Ground state of 17 particles with the Coulomb repulsion 1/r in a 3D harmonic trap

17 identical classical particles move in 3 dimensions, each with the energy U = ρ²/2 at distance ρ from the centre. Each of the 136 pairs adds v = 1/r, with r the straight-line distance. Enclose the lowest energy E₀ over all configurations.

Bounds, including the cost of any other n, are rounded outwards (lower ones down, upper ones up). Gaps come from the printed bounds, and shares of the gap are rounded so that they add up.

The tangent in r² at r = 2.58 gives v ≥ 0.58139 − 0.029115r² (rounded outwards). As Σ_pairs r² ≤ 17 Σρ², each particle is left with U − 0.494955ρ² ≥ 0, and E₀ ≥ 79.06.

The best of 600 numerical descents (point group T), with its particles grouped by ρ, and with distances and energies from the unrounded positions:
particles | ρ | nearest r | ΣU | Σv within
1 | 0 | 1.882 | 0 | 0
16 | 1.88 to 1.9 | 1.57 to 1.74 | 28.7336 | 49.0246
Pairs between rows add 8.4427. The total, verified and rounded up, gives E₀ ≤ 86.201.

Let K(x, x′) = Σ_m K_m(ρ, ρ′) P_m(cos γ), with Legendre polynomials of the angle γ at the centre. If each K_m is a positive semidefinite form in a few functions of ρ, then Σ_ij K, with i = j included, is a sum of squares. Subtracting it and sharing the one-body terms among the pairs gives E₀ ≥ 136 min [v − 2K(x, x′) + W(x) + W(x′)] with W = [U − K(x, x)]/16. With functions adapted to the trial configuration above, a semidefinite program picks K at sampled positions, and the minimum is then bounded rigorously on small cells, and far out by the growth of U. Its dual, the relaxed optimum, is a pair distribution that no configuration need have. The table gives its (uncertified) particle count and mean ρ in zones cut midway between the rows above, omitting zones with under 0.01 and merging neighbours whose means nearly coincide. Gaps are relative to 17a|v′(a)| = 10.8, with a = 1.57 the median nearest distance.
functions for m = 0, 1, … | relaxed optimum | lower bound | gap | seconds
3 1 1 | 0.57 at 0.38, 16.43 at 1.78 | 82.61 | 33% | 4.0
3 2 1 1 1 | 17 at 1.77 | 85.232 | 9.0% | 4.2
4 3 2 2 1 1 1 | 1 at 0.05, 16 at 1.89 | 86.122 | 0.73% | 5.0
5 4 3 3 2 2 1 1 | 1 at 0.01, 16 at 1.89 | 86.127 | 0.69% | 5.8
6 4 4 3 3 2 2 2 1 1 1 0 1 | 1 at ≈0, 16 at 1.9 | 86.145 | 0.52% | 7.0

A harmonic costs nothing on a thin shell where its own sum vanishes. On the trial's largest row, the unrounded angles give Σ_ij P_m(cos γ) = 0, 0, 0.23, 0.1, 0, 12.23, 68.28, 13.66, 5.7, 2.86, 0.88, 30.62 for m = 1 to 12. Of the best kernel's gap of 0.056 (with shares from unrounded values), 31% is the trial's Σ_ij K, led by m = 3 (20%), m = 9 (7%) and m = 4 (4%). Passing from sampled positions to whole cells loses 5%, and the rest is pairs above the minimum.

The number n of particles with ρ < 0.9375 is 1 in the trial and 1 in the best kernel's relaxed optimum. Once n is fixed, pairs with two, one or no particles there can have separate minima. For n = 1 a new kernel gives 16 × 0.637254 + 120 × 0.632912 ≥ 86.145. One more kernel is made for n = 0 and one for n = 2 to 17 together (18 s in all), and each n takes the best bound from any kernel, the earlier ones included:
n | E, at least
0 | 86.330
1 | 86.145
2 | 86.316
3 | 86.499
4 to 17 | 86.674
Every ground state thus has n = 1, and any other n costs at least 0.11 more. In all, 86.145 ≤ E₀ ≤ 86.201, a gap of 0.52% against the tangent's 66%.